Ranking seven arrangements of BHeH⁶⁺ at R = 1 bohr

Two electrons (three for doublets and quartets) move in the continuum around fixed charges Z = 5, 2 and 1. In atomic units Ĥ is the sum of h = −∇²/2 − ΣZ/r for each electron and the Coulomb energies among the electrons and among the centres. With R = 1, the shapes are:
(a) He, B and H lie on a line in that order, with spacing R (C∞v)
(b) B, H and He lie on a line in that order, with spacing R (C∞v)
(c) B, He and H lie on a line in that order, with spacing R (C∞v)
(d) H, He and B lie on a line in that order, with spacings R and 3R/2 (C∞v)
(e) H, B and He lie on a line in that order, with spacings R and 3R/2 (C∞v)
(f) He, H and B lie on a line in that order, with spacings R and 3R/2 (C∞v)
(g) He, B and H lie on a line in that order, with spacings R and 3R/2 (C∞v)
How are their lowest singlets, triplets, doublets and quartets ordered?

Bounds are rounded outwards (lower ones down, upper ones up). Widths come from the printed bounds.

Each shape's own Coulomb energy, and certified bounds on its lowest one-electron levels, are:

shape | centres' energy | lower bounds on the levels of h
(a) | 5/1 + 10/1 + 2/2 = 16 | 1σ −15.511, 2σ −7.263, 3σ −5.733
(b) | 2/1 + 5/1 + 10/2 = 12 | 1σ −14.513, 2σ −6.401, 1π −4.959
(c) | 2/1 + 10/1 + 5/2 = 14.5 | 1σ −15.027, 2σ −7.519, 1π −5.356
(d) | 2/1 + 10/1.5 + 5/2.5 ≈ 10.667 | 1σ −14.245, 2σ −6.405, 1π −4.789
(e) | 5/1 + 10/1.5 + 2/2.5 ≈ 12.467 | 1σ −14.843, 2σ −6.166, 3σ −5.483
(f) | 2/1 + 5/1.5 + 10/2.5 ≈ 9.333 | 1σ −13.971, 2σ −5.601, 3σ −4.702
(g) | 10/1 + 5/1.5 + 2/2.5 ≈ 14.133 | 1σ −15.183, 2σ −7.105, 1π −5.404

The electrons' repulsion is positive, so filling those levels gives a lower bound, called bare. Bazley's bound restores part of the repulsion, by the Cauchy–Schwarz inequality 1/r₁₂ ≥ (Q r₁₂ Q)⁻¹ on a set Q of orbital pairs. Correlated Gaussians give the upper bound. If that lies below Bazley's bound ρ on the next level of the same symmetry (or a later one, if several are treated together), their residual, weighted by the inverse kinetic energy, gives a third lower bound (Temple and Lehmann). The lowest singlet has no node and so is totally symmetric, while for other spins the lower bounds are taken over every symmetry and Gaussians are tried in the likeliest. The leading configurations' weights are uncertified. Energies below include the centres' own, unrounded. Each enclosure's width is divided by the difference between the table's highest and lowest upper bounds, and braces group overlapping enclosures.

singlet | lowest found | bare | Bazley | best enclosure | width
(a) | ¹Σ⁺ (1σ)² 98% | −15.022 | −12.300 | [−12.0561702, −12.0561132] | 0.0016%
(b) | ¹Σ⁺ (1σ)² 98% | −17.026 | −14.347 | [−14.0564443, −14.0564262] | 0.00051%
(c) | ¹Σ⁺ (1σ)² 98% | −15.554 | −12.886 | [−12.5979316, −12.5978954] | 0.0010%
(d) | ¹Σ⁺ (1σ)² 98% | −17.824 | −15.142 | [−14.8435514, −14.8435332] | 0.00051%
(e) | ¹Σ⁺ (1σ)² 98% | −17.220 | −14.488 | [−14.2343280, −14.2343015] | 0.00074%
(f) | ¹Σ⁺ (1σ)² 98% | −18.609 | −15.855 | [−15.6373068, −15.6372926] | 0.00040%
(g) | ¹Σ⁺ (1σ)² 98% | −16.233 | −13.507 | [−13.2677617, −13.2677208] | 0.0011%

So (f) < (d) < (e) < (b) < (g) < (c) < (a), with (f) the lowest of these by at least 0.7937412. Of 21 comparisons with the upper bounds, the bare bounds settle 2, Bazley's 20 and the best 21. Without the centres' energy the order is (a) < (g) < (c) < (e) < (b) < (d) < (f).

triplet | lowest found | bare | Bazley | best enclosure | width
(a) | ³Σ⁺ 1σ 2σ 99% | −6.774 | −5.685 | [−5.672088, −5.671788] | 0.0077%
(b) | ³Σ⁺ 1σ 2σ 96% | −8.914 | −8.073 | [−8.061768, −8.061411] | 0.0091%
(c) | ³Σ⁺ 1σ 2σ 99% | −8.046 | −7.025 | [−7.007875, −7.007756] | 0.0030%
(d) | ³Σ⁺ 1σ 2σ 98% | −9.984 | −9.221 | [−9.206930, −9.206793] | 0.0035%
(e) | ³Σ⁺ 1σ 2σ 96% | −8.543 | −7.656 | [−7.642055, −7.641492] | 0.014%
(f) | ³Σ⁺ 1σ 2σ 92% | −10.239 | −9.594 | [−9.588862, −9.588484] | 0.0097%
(g) | ³Σ⁺ 1σ 2σ 99% | −8.155 | −7.078 | [−7.065100, −7.064915] | 0.0047%

So (f) < (d) < (b) < (e) < (g) < (c) < (a), with (f) the lowest of these by at least 0.381554. Of 21 comparisons with the upper bounds, the bare bounds settle 15, Bazley's 21 and the best 21. Without the centres' energy the order is (a) < (c) < (g) < (e) < (b) < (d) < (f).

doublet | lowest found | bare | Bazley | best enclosure | width
(b) | ²Σ⁺ | −23.427 | −19.158 | [−18.8658, −18.8541] | 0.63%
(f) | ²Σ⁺ | −24.210 | −20.270 | [−20.05628, −20.04761] | 0.47%
(g) | ²Σ⁺ | −23.338 | −18.454 | [−18.2004, −18.1865] | 0.75%

No doublet was sought for (a), (c), (d) or (e). For the others (f) < (b) < (g), with (f) the lowest of these by at least 1.18181. Of 3 comparisons with the upper bounds, the bare bounds settle 0, Bazley's 3 and the best 3. Without the centres' energy the order is (g) < (b) < (f).

quartet | lowest found | bare | Bazley | best enclosure | width
(b) | ⁴Σ⁺ | −13.873 | −11.506 | [−11.506, −11.455] | 2.4%
(f) | ⁴Σ⁺ | −14.941 | −12.938 | [−12.938, −12.913] | 1.2%
(g) | ⁴Σ⁺ | −13.559 | −10.795 | [−10.795, −10.7708] | 1.1%

No quartet was sought for (a), (c), (d) or (e). For the others (f) < (b) < (g), with (f) the lowest of these by at least 1.407. Of 3 comparisons with the upper bounds, the bare bounds settle 0, Bazley's 3 and the best 3. Without the centres' energy the order is (g) < (b) < (f).